Proving the ground-state spin of a C₈H₆ dication with one triangle and one square as the repulsion varies

The neutral parent is C₈H₆, with the SMILES [CH2]C1=CC(=C2C=C2)[CH]1. Its eight carbons, numbered in that order, have one π orbital each, and the nine bonds are 1–2–…–7, 2–8, 4–8 and 5–7. The Hamiltonian is H = −t Σ hᵢⱼ + U Σ nᵢ↑nᵢ↓, where hᵢⱼ = Σσ (c†ᵢσ cⱼσ + h.c.) hops along a bond. Here t = 1, so energies are in units of t.

E(S) is the finite model's lowest energy with six electrons and total spin S. Which spin is lowest at each point of 8 ≤ U ≤ 24?

Lower bounds are rounded down, intervals where the spin is proved are rounded inwards, and those that contain a crossing outwards. Percentages come from the printed intervals.

The Hückel levels are −2.414, −1.891, −0.705, 0, 0.414, 1, 1.317 and 2.278, so six free electrons close a shell below a gap of 0.705. Values on a grid prove nothing in between, but each E is a minimum of functions linear in U, and so is concave. It therefore lies above the chord through any two lower bounds, between their points, and below the straight line ⟨H(U)⟩ of any one trial state, whose slope is that state's number of doubly occupied sites. The lower bounds below come from verified Cholesky factorizations (the numbers of multiplets are 1176 for S = 0 and 1512 for S = 1; 9.4 s in all), and the lines from the lowest state at each point, rounded upwards.

U | E(0) ≥ | line above E(0) | E(1) ≥ | line above E(1) | other spins ≥
8 | −5.8012 | −7.2033 + 0.1753U | −5.7475 | −7.0281 + 0.1601U | −5.1545
10 | −5.5088 | −6.7257 + 0.1217U | −5.4793 | −6.5988 + 0.112U | −5.0220
12 | −5.3008 | −6.3658 + 0.0888U | −5.2880 | −6.2673 + 0.0817U | −4.9244
13.5 | −5.1810 | −6.1515 + 0.0719U | −5.1779 | −6.0665 + 0.0659U | −4.8668
14 | −5.1462 | −6.0884 + 0.0674U | −5.1461 | −6.0069 + 0.0615U | −4.8498
16 | −5.0271 | −5.8696 + 0.0527U | −5.0379 | −5.7985 + 0.0476U | −4.7911
20 | −4.8562 | −5.5487 + 0.0347U | −4.8859 | −5.491 + 0.0303U | −4.7048
24 | −4.7399 | −5.326 + 0.0245U | −4.7858 | −5.2813 + 0.0207U | −4.6446

The lines above E(1) from U = 20 and 24 meet at U ≈ 21.844, at a height of −4.8291. The nearest rival chord, under E(0), is at −4.8026 there and clears both ends too, so S = 1 on that whole interval. Between U = 13.5 and 14, the chord under E(1) minus the line −6.1515 + 0.0719U above E(0) goes from 0.00295 to −0.0012, which gives S = 0 from 13.5 up to 13.85. Between U = 16 and 14, the chord under E(0) minus the line −5.7985 + 0.0476U above E(1) goes from 0.0098 to −0.0141, which gives S = 1 from 16 down to 15.18. The points were chosen one at a time, each near the middle of a long stretch that was still open. Using every interval's chords and the lines from its two ends, they decide this much:

point added | proved | share of the range left open
8 and 24 | S = 0 on (8, 8.46); S = 1 on (23.03, 24) | 91%
16 | S = 0 on (8, 8.61); S = 1 on (15.81, 16.83) and (21.07, 24) | 72%
12 | S = 0 on (8, 8.88) and (11.54, 12.46); S = 1 on (15.53, 16.83) and (21.07, 24) | 62%
20 | S = 0 on (8, 8.88) and (11.54, 12.46); S = 1 on (15.53, 24) | 36%
14 | S = 0 on (8, 8.88) and (11.54, 12.68); S = 1 on (15.18, 24) | 32%
10 | S = 0 on (8, 12.68); S = 1 on (15.18, 24) | 16%
13.5 | S = 0 on (8, 13.85); S = 1 on (15.18, 24) | 8.3%

The singlet and the triplet cross somewhere in 13.85 ≤ U ≤ 15.18. At U = 14 their lines' slopes are 0.0674 and 0.0615, so raising U favours the triplet.